A spin glass with unequal bonds on the honeycomb lattice, repeating every 18 sites

The infinite honeycomb lattice consists of the integer points (x, y) with x − y not divisible by 3, with metric R² = x² + xy + y². Spins σ = ±1 have H = −Σ J σσ′, with bonds on the pairs at R² = 1. The couplings have periods (3,3) and (−3,6). A cell's sites are a (1,0), b (0,1), c (2,1), d (0,2), e (1,2), f (3,2), g (−1,3), h (1,3), i (2,3), j (−1,4), k (0,4), l (2,4), m (−2,5), n (0,5), o (1,5), p (−1,6), q (1,6), r (0,7). Two letters name a bond, which may cross into the next cell. Unless listed, J = 1.

Sample 1: J = −1 on fm; J = −2 on am, eh, gq; J = 2 on ce, cp; J = −3 on de; J = 3 on ab, bd, fi, gj, jm, lo, np, oq.
Sample 2: J = −1 on ab, fm; J = −2 on bl, gj, hi, qr; J = 2 on bd, de, fr, jm; J = −3 on ce, eh, fi, oq; J = 3 on gq, il, jk, lo.
Sample 3: J = −1 on ap, hk, np; J = 2 on ab, bl, fm, il; J = −3 on bd, cr, gj, qr; J = 3 on am, de, dg, oq.
Sample 4: J = −1 on ab, am, cp, cr, fr, gj, hi; J = −2 on ap, oq, qr; J = 2 on bd, ce, fi, il, no; J = −3 on jk; J = 3 on bl, eh.

Bound each sample's ground-state energy per cell, E₀, over all configurations of the infinite lattice.

Per cell, E = −S + 2W, where S is the sum of the strengths |J|, and W is that sum over the broken (positive) terms. A loop with a negative product of J is frustrated: it must break a bond. If such loops are weighted so that those through each term add to at most its strength, their total weight is at most W. Those tried here repeat no letter, and loops must close in the infinite lattice.

Sample 1 has S = 50. Its shortest candidates have 6 terms (abdecp, amjknp, bdgqol, cehifr), and the best weights give W ≥ 3. Breaking ap, bl, cr in every cell would pay for these, but gives abdgqolifm no break. Allowing up to 10 terms (22 candidates) gives 4.
The certificate puts weight 1 on abdecp, cehifr, abdgqolifm, bdehkjgqol. So E₀ ≥ −50 + 2·4 = −42.
Setting σ = +1 only on e, g, j, m breaks ce, dg, jk, so W = 4 and E₀ = −42. The shortest loops proved 75% of W. A ground state can break terms with spare strength only at zero density, and here these are ab, am, cp, de, fi, gj, jm, kn, lo, no, np, oq, qr.

Sample 2 has S = 51. Its shortest candidates have 6 terms (fmjgqr, hilonk), and the best weights give W ≥ 2. Breaking fm, hk in every cell would pay for these, but gives ablifrqgjm no break. Allowing up to 10 terms (14 candidates) gives 3.
The certificate puts weight 1 on fmjgqr, hilonk, ablifrqgjm. So E₀ ≥ −51 + 2·3 = −45.
Setting σ = −1 only on b, d, e, g, i, l, o, and reversing all spins with each step of (3,3), breaks no, qr, so W = 3 and E₀ = −45. The shortest loops proved 67% of W. Strength is spare on ap, bd, bl, ce, cp, cr, de, dg, eh, fi, gq, hi, il, jk, lo, np, oq.

Sample 3 has S = 47. Its shortest candidates have 6 terms (bdgqol, cehifr, cpnoqr, hilonk), and the best weights give W ≥ 3.
The certificate puts weight 1 on bdgqol, cpnoqr, cehifr. So E₀ ≥ −47 + 2·3 = −41.
Setting σ = −1 only on c, d, e, g, h, o, p, q breaks hi, lo, no, so W = 3 and E₀ = −41. Strength is spare on ab, am, ap, bd, bl, cr, de, dg, fm, gj, hk, il, jk, jm, kn, oq, qr.

Sample 4 has S = 41. Its shortest candidates have 6 terms (abdecp, amjknp, bdgqol, cehifr, fmjgqr, hilonk), and the best weights give W ≥ 4.
The certificate puts weight 1 on amjknp, abdecp, bdgqol, cehifr. So E₀ ≥ −41 + 2·4 = −33.
Setting σ = −1 only on a, c, d, e, g, h, k, q breaks bd, fr, kn, so W = 4 and E₀ = −33. Strength is spare on bl, eh, fi, fm, gj, hk, il, jk, no, oq, qr.

All this took 0.2 s.